Building Bazley's bound for ¹A₁, ³A₁ and ³E in two electrons on charges 1/2, 3/2, 1/2, 1/2 and 1/2 (centred tetrahedron, R = 2.5 bohr)

Two electrons move in the continuum around fixed point charges: X(2), X(3), X(4) and X(5) form a regular tetrahedron, at a distance R from X(1) at its centre, where R = 2.5. In atomic units Ĥ = h₁ + h₂ + 1/r₁₂, with h = −∇²/2 − (1/2)/r_X(1) − (3/2)/r_X(2) − (1/2)/r_X(3) − (1/2)/r_X(4) − (1/2)/r_X(5). Energies omit the Coulomb energy among the centres, 3·(1/4)/2.5 + (3/4)/2.5 + 3·(1/4)/4.082 + 3·(3/4)/4.082 ≈ 1.335. The point group is C3v, with X(1) at (0, 0, 0.71), X(2) at (0, 0, −1.79) and X(3) at (2.36, 0, 1.55) and the others placed by symmetry. In each of the sectors ¹A₁ (totally symmetric), ³A₁ and ³E (transforming like x), the levels are E₀ ≤ E₁ ≤ …, with each multiplet counted once. Which configurations carry the lower bound on E₀?

Bounds are rounded outwards (lower ones down, upper ones up). Gaps and percentages come from the printed numbers.

The states of h below −0.311 are counted by the eigenvalues above 1 of its Birman–Schwinger kernel. Expanding that in 1425 Sturmians, with a bound on the rest, shows that eigenvalue number 28 is at most 0.955, so there are only 27: 10×a₁ + 8×e + a₂. Gaussian orbitals |i⟩ approximate those, and 2×e + 3×a₁ more, marked °, allow for correlation. Bounds on their residuals prove h ≥ Σ eᵢ|i⟩⟨i| − 0.311(1 − P), where P projects on all 34. These are the main ones used below, with their radius about the centre of charge, their mean inverse distance from each kind of centre (which shows where they sit) and their e:

orbital | √⟨r²⟩ | ⟨1/r_X(1)⟩ | ⟨1/r_X(2)⟩ | ⟨1/r_X(3)⟩ | e
1a₁ | 2.01 | 0.44 | 1.46 | 0.25 | −1.7059
2a₁ | 2.21 | 0.74 | 0.45 | 0.40 | −1.1369
1e | 2.95 | 0.41 | 0.35 | 0.36 | −0.8692
3a₁ | 3.74 | 0.41 | 0.36 | 0.29 | −0.7114
4a₁ | 3.7 | 0.33 | 0.40 | 0.27 | −0.6646
2e | 3.6 | 0.31 | 0.37 | 0.31 | −0.6516
5a₁ | 4.5 | 0.34 | 0.33 | 0.24 | −0.5624
3e | 4.2 | 0.28 | 0.25 | 0.27 | −0.5501
4e | 5.7 | 0.24 | 0.22 | 0.20 | −0.4618
9e° | 4.7 | 0.36 | 0.37 | 0.33 | −0.2439
11a₁° | 4.8 | 0.42 | 0.47 | 0.33 | −0.2025
12a₁° | 4.2 | 0.67 | 0.78 | 0.30 | −0.1283
13a₁° | 4.7 | 0.37 | 1.02 | 0.23 | −0.0744

Without repulsion a configuration has its bare energy, the sum of its e. A state with an electron outside P is only known to lie above −1.7059 − 0.311 = −2.0169, a ceiling on every bound from these orbitals. Bazley's projection restores part of the repulsion: by Cauchy–Schwarz, 1/r₁₂ is at least the operator that is (Q r₁₂ Q)⁻¹ on a set Q of configurations and 0 elsewhere, so that replacement lowers every level. A bound is set either by an eigenvalue of the matrix inside Q or by something left outside. Q starts from the lowest configuration. Each later step adds the lowest one outside if that holds the bound down, and otherwise the one that gains most at that step. The first few give a certificate: with their bare energies D on a diagonal and a rounded matrix M ≥ Q r₁₂ Q, completing squares in D + M⁻¹ − x leaves as many negative ones as there are eigenvalues below x. That is done with the exact M⁻¹ and shown rounded, without terms under 0.0005, and rounding M and x can leave it a little below the table's row for the same configurations. The conclusions use each table's last row, and not these short certificates.

¹A₁ has 13·14/2 (a₁⊗a₁) + 10·11/2 (e⊗e) + 1·2/2 (a₂⊗a₂) = 147 configurations. From above, 128 correlated Gaussians give −2.6829, which leaves 0.7289 to recover from bare (1a₁)².

added to Q | its bare energy | bound set by | E₀ ≥ | recovered
(1a₁)² | −1.7059 − 1.7059 = −3.4118 | 1a₁ 2a₁ | −2.8428 | 78.1%
1a₁ 2a₁ | −1.7059 − 1.1369 = −2.8428 | Q's matrix | −2.7579 | 89.7%
1a₁ 4a₁ | −1.7059 − 0.6646 = −2.3705 | Q's matrix | −2.7535 | 90.3%
1a₁ 13a₁° | −1.7059 − 0.0744 = −1.7803 | Q's matrix | −2.7489 | 90.9%
1a₁ 3a₁ | −1.7059 − 0.7114 = −2.4173 | Q's matrix | −2.7456 | 91.4%
1a₁ 5a₁ | −1.7059 − 0.5624 = −2.2683 | Q's matrix | −2.7427 | 91.8%
1a₁ 12a₁° | −1.7059 − 0.1283 = −1.8342 | Q's matrix | −2.7404 | 92.1%
all 147 |  | Q's matrix | −2.7111 | 96.1%

For the first three, with x = −2.755:

rows of M | rows of M⁻¹, to four decimals | diagonal of D + M⁻¹ − x
1.512  −0.397  −0.297 | 0.7020  0.1048  0.0668 | 0.0452
−0.397  2.968  −0.486 | 0.1048  0.3596  0.0530 | 0.2718
−0.297  −0.486  3.883 | 0.0668  0.0530  0.2693 | 0.6538

The quadratic form is about 0.654(v₃ + 0.102v₁ + 0.081v₂)² + 0.268(v₂ + 0.372v₁)² + 0.0015v₁². Outside Q nothing is below 1a₁ 3a₁ at −2.4173, so E₀ ≥ −2.755, against the table's −2.7535.

³A₁ has 13·12/2 (a₁⊗a₁) + 10·9/2 (e⊗e) = 123 configurations. From above, 128 correlated Gaussians give −2.5148, which leaves 0.3280 to recover from bare 1a₁ 2a₁.

added to Q | its bare energy | bound set by | E₀ ≥ | recovered
1a₁ 2a₁ | −1.7059 − 1.1369 = −2.8428 | Q's matrix | −2.5348 | 93.9%
1a₁ 3a₁ | −1.7059 − 0.7114 = −2.4173 | Q's matrix | −2.5314 | 94.9%
2a₁ 3a₁ | −1.1369 − 0.7114 = −1.8483 | Q's matrix | −2.5282 | 95.9%
1a₁ 4a₁ | −1.7059 − 0.6646 = −2.3705 | Q's matrix | −2.5269 | 96.3%
2a₁ 13a₁° | −1.1369 − 0.0744 = −1.2113 | Q's matrix | −2.5261 | 96.6%
2a₁ 5a₁ | −1.1369 − 0.5624 = −1.6993 | Q's matrix | −2.5255 | 96.7%
2a₁ 11a₁° | −1.1369 − 0.2025 = −1.3394 | Q's matrix | −2.5249 | 96.9%
all 123 |  | Q's matrix | −2.5183 | 98.9%

For the first three, with x = −2.53:

rows of M | rows of M⁻¹, to four decimals | diagonal of D + M⁻¹ − x
3.26  −0.67  −0.44 | 0.3224  0.0545  0.0327 | 0.0096
−0.67  3.92  0.07 | 0.0545  0.2644  0.0013 | 0.3771
−0.44  0.07  4.22 | 0.0327  0.0013  0.2404 | 0.9221

The quadratic form is about 0.922(v₃ + 0.035v₁ + 0.001v₂)² + 0.377(v₂ + 0.144v₁)² + 0.0005v₁². Outside Q nothing is below 1a₁ 4a₁ at −2.3705, so E₀ ≥ −2.53, against the table's −2.5282.

³E has 13·10 (a₁⊗e) + 10·9/2 (e⊗e) + 10·1 (e⊗a₂) = 185 configurations. From above, 128 correlated Gaussians give −2.2778, which leaves 0.2973 to recover from bare 1a₁ 1e.

added to Q | its bare energy | bound set by | E₀ ≥ | recovered
1a₁ 1e | −1.7059 − 0.8692 = −2.5751 | 1a₁ 2e | −2.3575 | 73.2%
1a₁ 2e | −1.7059 − 0.6516 = −2.3575 | Q's matrix | −2.2920 | 95.2%
1a₁ 4e | −1.7059 − 0.4618 = −2.1677 | Q's matrix | −2.2895 | 96.1%
1e 3a₁ | −0.8692 − 0.7114 = −1.5806 | Q's matrix | −2.2880 | 96.6%
1a₁ 9e° | −1.7059 − 0.2439 = −1.9498 | Q's matrix | −2.2869 | 96.9%
2a₁ 2e | −1.1369 − 0.6516 = −1.7885 | Q's matrix | −2.2859 | 97.3%
1e 13a₁° | −0.8692 − 0.0744 = −0.9436 | Q's matrix | −2.2856 | 97.4%
all 185 |  | Q's matrix | −2.2810 | 98.9%

For the first three, with x = −2.291:

rows of M | rows of M⁻¹, to four decimals | diagonal of D + M⁻¹ − x
3.50  −0.69  −0.66 | 0.3028  0.0540  0.0341 | 0.0187
−0.69  3.77  0.16 | 0.0540  0.2752  −0.0015 | 0.2087
−0.66  0.16  5.61 | 0.0341  −0.0015  0.1823 | 0.3056

The quadratic form is about 0.306(v₃ + 0.112v₁ − 0.005v₂)² + 0.209(v₂ + 0.259v₁)² + 0.0008v₁². Outside Q nothing is below 1a₁ 3e at −2.2560, so E₀ ≥ −2.291, against the table's −2.2895.

Taking out of the full Q every configuration with an orbital of one symmetry lowers the bounds by:

orbitals | ¹A₁ | ³A₁ | ³E
a₁ | 0.7007 (to bare (1a₁)²) | 0.3245 (to bare 1a₁ 2a₁) | 0.2941 (to bare 1a₁ 1e)
e | 0.0122 | 0.0017 | 0.2941 (to bare 1a₁ 1e)
a₂ | under 0.0001 | unused | under 0.0001

The full bounds took 41 s. In the vector that attains each (uncertified), the slack comes from the projected repulsion and from replacing h by e. Those two parts reach from the unrounded bound up to that vector's own true energy, and so need not add up to the gap to the Gaussians' upper bound. That gap is also given relative to the ionization energy (the ion's ground energy, from a separate trial function, less this level's upper bound: −1.706 + 2.682 = 0.976 for ¹A₁, −1.706 + 2.514 = 0.808 for ³A₁, −1.706 + 2.277 = 0.571 for ³E).

sector | leading weights | true − projected repulsion | ⟨h₁ + h₂⟩ − bare | gap
¹A₁ | (1a₁)² 0.808, 1a₁ 2a₁ 0.158, 1a₁ 3a₁ 0.0095 | 0.6053 − 0.5698 = 0.0355 | 0.0030 | 0.0282 (2.9%)
³A₁ | 1a₁ 2a₁ 0.961, 1a₁ 3a₁ 0.024, 1a₁ 4a₁ 0.0075 | 0.3084 − 0.3051 = 0.0033 | 0.0009 | 0.0035 (0.43%)
³E | 1a₁ 1e 0.905, 1a₁ 2e 0.072, 1a₁ 4e 0.016 | 0.2711 − 0.2677 = 0.0034 | 0.0012 | 0.0032 (0.56%)